A moment hierarchy for spins 3/2 on a ring of 16

All 16 sites have spin s = 3/2. H = Σ J Sᵢ·Sⱼ over 16 bonds:
J = 1 on 1–2, 1–16, 2–3, 3–4, 4–5, 5–6, 6–7, 7–8, 8–9, 9–10, 10–11, 11–12, 12–13, 13–14, 14–15, 15–16
It has 4.3×10⁹ states and 32 site symmetries. Enclose its ground-state energy E₀.

Bounds are rounded outwards (lower ones down, upper ones up). Gaps and percentages come from the printed bounds.

Luttinger–Tisza. The matrix J has det(x − J) = x²(x + 2)(x − 2)(x² − 2)²(x⁴ − 4x² + 2)². Its lowest eigenvalue is −2, so J + μ ⪰ 0 for μ = 2. Then H + ½Σ μSᵢ² is a sum of squares, and E₀ ≥ −½Σ μ s(s+1) = −½(16×2×3.75) ≥ −60.000. With s² instead, unentangled states have ⟨H⟩ ≥ −36.000.

Or split H into solvable pieces and their symmetry images, and add up the minima. S(A) sums the spins on the sites A:
  0.5 S₁·S(2,16) ≥ −0.5×(3/2)×(3 + 1) = −3 [16 images]
Pairs in several pieces get their full J: 2×0.5 = 1 on 1–2 (and pairs equivalent by symmetry). So E₀ ≥ −16×3 = −48. Luttinger–Tisza's optimum would make 0.5 S₁·S(2,16) ≈ −3.75, below its minimum.

Matrix-product states of spin 0 keeping 10, 30, 100 and 300 multiplets (7 s) certify E₀ ≤ −45.321, −45.390, −45.391 and −45.391. From below, minimize ⟨H⟩ over moments that obey ⟨O†O⟩ ≥ 0 for O in a growing span of operators, and two commutator conditions that any ground state meets. Quadratics are Sᵢ·Sⱼ, Sᵢ×Sⱼ and the symmetric traceless tensors SᵢᵃSⱼᵇ (also with i = j). Gaps are relative to the best trial energy, −45.391:
  the identity and the 16 spins, which is Luttinger–Tisza with the best μ (8 moments, <0.1 s): E₀ ≥ −60.000, gap 32%
  + quadratics on the 16 bonds (45 moments, <0.1 s): E₀ ≥ −46.306, gap 2.0%
  + quadratics on 32 pairs within distance 2 (90 moments, <0.1 s): E₀ ≥ −46.141, gap 1.7%
  + quadratics on all 120 pairs (284 moments, 0.4 s): E₀ ≥ −45.783, gap 0.86%
  + ⟨[H, Sᵢ·Sⱼ×Sₖ]⟩ = 0 (284 moments, 0.4 s): E₀ ≥ −45.763, gap 0.82%
  + ⟨[O†, [H, O]]⟩ ≥ 0 (284 moments, 1 s): E₀ ≥ −45.672, gap 0.62%
  + Sᵢ(Sⱼ·Sₖ) and Sᵢ·Sⱼ×Sₖ on connected sites (417 moments, 1 s): E₀ ≥ −45.501, gap 0.24%
So −2.8439 ≤ E₀/16 ≤ −2.8369. Entanglement gains at least −36 + 45.391 = 9.391, and the enclosure's width, 0.11, is 1.2% of that.

The quadratics gain 14.217 in reaching −45.783. That bound falls to −46.506 (5% of the gain lost) without Sᵢ·Sⱼ, falls to −53.073 (51% of the gain lost) without Sᵢ×Sⱼ and falls to −45.787 (under 1% of the gain lost) without the tensors.

Uncertified mean ⟨Sᵢ·Sⱼ⟩ in the last relaxation (trial state in brackets):
  distance 1: −2.84 (−2.84) on 16 pairs like 1–2
  distance 2: 1.88 (1.90) on 16 pairs like 1–3
  distance 3: −1.62 (−1.65) on 16 pairs like 1–4
  distance 4: 1.38 (1.43) on 16 pairs like 1–5
  distance 5: −1.27 (−1.33) on 16 pairs like 1–6
  distance 6: 1.17 (1.24) on 16 pairs like 1–7
  distance 7: −1.14 (−1.21) on 16 pairs like 1–8
  distance 8: 1.11 (1.18) on 8 pairs like 1–9
The pieces' gap of 5.7% arises as the trial state's unrounded correlations give 0.5 S₁·S(2,16) ≈ −2.84 against −3.

With ⟨H⟩ at most the trial energy, quadratics and commutators certify that in any ground state ⟨Sᵢ·Sⱼ⟩, averaged over the 16 pairs like 1–3, is in [1.75, 1.96], out of [−3.75, 2.25]. Likewise S(S+1) ≤ 2.3, so the total spin is at most 1. As no loop is frustrated, Lieb–Mattis does better, and gives exactly 0.